Weighted cluster bounds for the extended Hubbard model on a two-dimensional net with four-rings, hexagons and three sites per cell at n = 1

Spin-½ electrons move on an infinite two-dimensional lattice with sites A, B and C in each cell. Each cell's bonds, with the far end's cell offset in brackets, are of three types:
  α: A–C, C–A(1,0)
  β: B–C, B–C(1,0)
  γ: B–C(0,1)
Coordination numbers are 2 for A, 3 for B, and 5 for C.

  H = Σ_bonds [−t T_ij + V q_i q_j] + Σ_sites (U/2) q_i²,

with T_ij = Σ_σ (c†_iσ c_jσ + h.c.) and q_i = n_i − 1. Here t = 1, V = 1 and U = 2. There is n = 1 electron per site, and e is the ground-state energy per site. How well do clusters of 2 to 8 sites bound e from below?

Bounds are rounded outwards (lower ones down, upper ones up), and levels are rounded down unless marked “about”. Unless stated otherwise, gaps and percentages come from the printed numbers.

Single bonds. Sharing each site's terms equally among its bonds writes H as a sum of two-site operators h.
  α, 2 per cell (1 = A, 2 = C): h = −T_12 + q_1 q_2 + 0.5 q_1² + 0.2 q_2². With N = 0 to 4 electrons the lowest levels are 1.7, 0.35 − 0.05√409 ≥ −0.6612, −0.15 − 0.05√1609 ≥ −2.1557, 0.35 − 0.05√409 ≥ −0.6612 and 1.7.
  β, 2 per cell (1 = B, 2 = C): h = −T_12 + q_1 q_2 + (1/3) q_1² + 0.2 q_2². The levels are 23/15, 4/15 − (1/15)√226 ≥ −0.7356, −2.2469, 4/15 − (1/15)√226 ≥ −0.7356 and 23/15.
  γ, 1 per cell (1 = B, 2 = C): the same h as β.
The minima add, so e ≥ [2 × (−2.1557) + 2 × (−2.2469) − 2.2469]/3 ≥ −3.6841.

Upper bounds come from trial states. Uncorrelated sites, filled at random so as to minimize just the on-site terms, have energy 0. A Hartree–Fock state (local spins up to 0.35, a net spin of 0.17 per site) gives e ≤ −1.1383. Separate strips holding 9/10 of the bonds, in matrix-product states of bond dimension 50, give e ≤ −1.0496. A gap is the distance from a lower bound to −1.1383, relative to the energy 1.1383 gained over the uncorrelated sites.

Anderson's clusters. Averaging a ground state over the lattice's symmetries keeps its energy and gives equivalent terms equal means. So if a cluster operator h has the same total coefficient, for each type of term, as one cell of H, then 3e = ⟨h⟩, which is at least the lowest level λ of h over all sectors of particle number and Sᶻ. Particle–hole symmetry makes a chemical potential unnecessary. A cluster's means refer to the lowest state of h, or to a mixture if there are several. Several clusters (I, II, …) may share h, and then their λ add. In equal sharing, each of them counts once for every symmetric copy that it has per cell. The table gives the lower bound on e when each total is shared equally, and when the shares are optimized. Sites are named by position, so B10 is site B of cell (1,0).
row | sites | shape | bonds | largest sector | equal weights | optimized | gap | seconds
(a) | B00 C00 A10; B00 A01 C01 | path; path | 1α 1β; 1α 1γ | 9 | −2.5319 | −2.4784 | 118% | <0.1
(b) | B00 C00 C01; C00 A10 C10 | path; path | 1β 1γ; 2α | 9 | −2.4863 | −2.4578 | 116% | <0.1
(c) | B00 B01 C01 A11 | star | 1α 1β 1γ | 36 | −1.9753 | −1.9385 | 70% | <0.1
(d) | B00 C00 C01 A10 | path | 1α 1β 1γ | 36 | −2.4147 | −2.4109 | 112% | <0.1
(e) | B00 C00 C01 A10 C10 | 4-ring, one dangling site | 2α 2β 1γ | 100 | −1.8112 | −1.8067 | 59% | <0.1
(f) | B00 B01 C01 B10 A11 C11 | 4-ring, two dangling sites | 2α 2β 2γ | 400 | −1.6234 | −1.6233 | 43% | 0.2
(g) | A00 B00 C00 C01 A10 C10 | 4-ring, two dangling sites | 3α 2β 1γ | 400 | −1.8622 | −1.7746 | 56% | 0.5
(h) | B00 B01 C01 B10 C10 A11 C11 | 4-ring, two 6-rings | 2α 4β 2γ | 1225 | −1.7834 | −1.6228 | 43% | 0.9
(i) | B01 C01 B10 A11 B11 C11 A21 | 4-ring, three dangling sites | 3α 3β 1γ | 1225 | −1.5625 | −1.3608 | 20% | 2
(j) | B01 C01 B10 A11 B11 C11 A21 C21 | two 4-rings, one dangling site | 4α 4β 1γ | 4900 | −1.6974 | −1.3492 | 19% | 8
With equal weights (g), (h) and (j) each lose to some smaller cluster. Optimized, (i) with 7 sites beats every equal-weight row. At equal size, optimized (i) beats (h) despite having fewer bonds.

Number the sites as listed, from 1. Row (a) has bonds α 23, β 12 in I and α 23, γ 13 in II. Its optimized weights round to
  h on I = −1.33 T_23 − 2 T_12 + 0.55 q_3² + 0.79 q_1² + 0.55 q_2² + 1.1 q_2 q_3 + 2 q_1 q_2.
  h on II = −0.67 T_23 − T_13 + 0.45 q_2² + 0.21 q_1² + 0.45 q_3² + 0.9 q_2 q_3 + q_1 q_3.
With 0, 1, 2, … electrons the lowest levels are about 4.99, −0.56, −4.72, −4.950, −4.72, −0.56, 4.99 on I; 3.01, −0.12, −2.38, −2.485, −2.38, −0.12, 3.01 on II. The proved minima give e ≥ [−4.9505 − 2.4847]/3 = −2.4784.

Row (e) has bonds α 24 45, β 12 15, γ 13. Its optimized weights round to
  h = −2(T_24 + T_45)/2 − 2(T_12 + T_15)/2 − T_13 + q_4² + q_1² + 1.07(q_2² + q_5²)/2 − 0.07 q_3² + 2(q_2 q_4 + q_4 q_5)/2 + 2(q_1 q_2 + q_1 q_5)/2 + q_1 q_3.
The levels are about 8.00, 2.71, −1.65, −3.99, −5.420, −5.21, −5.420, −3.99, −1.65, 2.71, 8.00. The proved minimum gives e ≥ −5.4199/3 ≥ −1.8067.

Row (g) has bonds α 13 35 56, β 23 26, γ 24. Its optimized weights round to
  h = −0.2 T_13 − 0.98 T_35 − 0.82 T_56 − 1.05 T_23 − 0.95 T_26 − T_24 + 0.31 q_1² + 0.69 q_5² + q_2² + 0.42 q_3² + 0.29 q_4² + 0.29 q_6² + 0.24 q_1 q_3 + 1.01 q_3 q_5 + 0.75 q_5 q_6 + 1.12 q_2 q_3 + 0.88 q_2 q_6 + q_2 q_4.
The levels are about 8.00, 2.80, −1.32, −3.44, −4.85, −5.321, −5.324, −5.321, −4.85, −3.44, −1.32, 2.80, 8.00. The proved minimum gives e ≥ −5.3239/3 ≥ −1.7747. A separate certificate, not shown, has less rounded coefficients, and its own minimum over all particle numbers gives −1.7746.

Row (i) has bonds α 24 46 67, β 12 16 56, γ 36. In its certificate, h is the sum over rows of the coefficient times the average of the operators.
operators | equal share | mean at equal shares (uncertified) | optimized coefficient, rounded
T_ij on α bonds, total −2:
  T_24 | 1/3 | 1.23 | −0.08
  T_46 | 1/3 | 0.47 | −0.96
  T_67 | 1/3 | 0.75 | −0.96
T_ij on β bonds, total −2:
  T_12 | 1/3 | 1.39 | −0.09
  T_16 | 1/3 | 0.47 | −0.92
  T_56 | 1/3 | 0.82 | −0.99
q_i² on A, total 1:
  q_4² | 1/2 | 0.29 | 0.5
  q_7² | 1/2 | 0.13 | 0.5
q_i² on B, total 1:
  q_1² | 1/3 | 0.35 | 0.41
  q_3² | 1/3 | 0.42 | 0.4
  q_5² | 1/3 | 0.15 | 0.19
q_i² on C, total 1:
  q_2² | 1/2 | 0.49 | 0
  q_6² | 1/2 | 0.52 | 1
q_i q_j on α bonds, total 2:
  q_2 q_4 | 1/3 | −0.19 | −0.08
  q_4 q_6 | 1/3 | −0.06 | 1.23
  q_6 q_7 | 1/3 | −0.07 | 0.85
q_i q_j on β bonds, total 2:
  q_1 q_2 | 1/3 | −0.25 | 0.04
  q_1 q_6 | 1/3 | −0.07 | 1.48
  q_5 q_6 | 1/3 | −0.09 | 0.48
The terms that leave no choice add −T_36 + q_3 q_6.
The levels are about 8.00, 1.11, −4.084, −4.080, −4.082, −4.03, −4.03, −4.082, −4.03, −4.03, −4.082, −4.080, −4.084, 1.11, 8.00. The proved minimum gives e ≥ −4.0840/3 ≥ −1.3614. A separate certificate with less rounded coefficients gives −1.3608. Equal weights let ⟨T_12⟩ exceed ⟨T_16⟩ by 0.92, and the optimum brings both to about 0.72.

Reweighting (i) gains 0.2017, or 48% of its gap at equal weights. By the unrounded bounds of separate runs, reweighting only T_ij gives 62% of that gain, only q_i q_j gives 9% and only q_i² gives 7%. Reweighting all but T_ij gives 29%, all but q_i q_j gives 76% and all but q_i² gives 84%.

The gap 0.2225 of (i) splits among the terms of H by the difference of their uncertified means:
term | coefficient per site | mean in the bound | in the best trial state | part of the gap
T_ij on α bonds | −2/3 | 0.74047 | 0.80716 | −0.0445
T_ij on β bonds | −2/3 | 0.72324 | 0.75445 | −0.0208
T_ij on γ bonds | −1/3 | 0.77723 | 0.99734 | −0.0734
q_i² on A | 1/3 | 0.68757 | 0.26185 | −0.1419
q_i² on B | 1/3 | 0.77184 | 0.38697 | −0.1283
q_i² on C | 1/3 | 0.64923 | 0.48629 | −0.0543
q_i q_j on α bonds | 2/3 | −0.47167 | −0.08144 | 0.2602
q_i q_j on β bonds | 2/3 | −0.51018 | −0.07115 | 0.2927
q_i q_j on γ bonds | 1/3 | −0.52239 | −0.12434 | 0.1327
These approximate parts add up to 0.2224.

Result: −1.3492 ≤ e ≤ −1.1383, a gap of 19%. The lower bound comes from row (j), by a separate certificate that is not shown.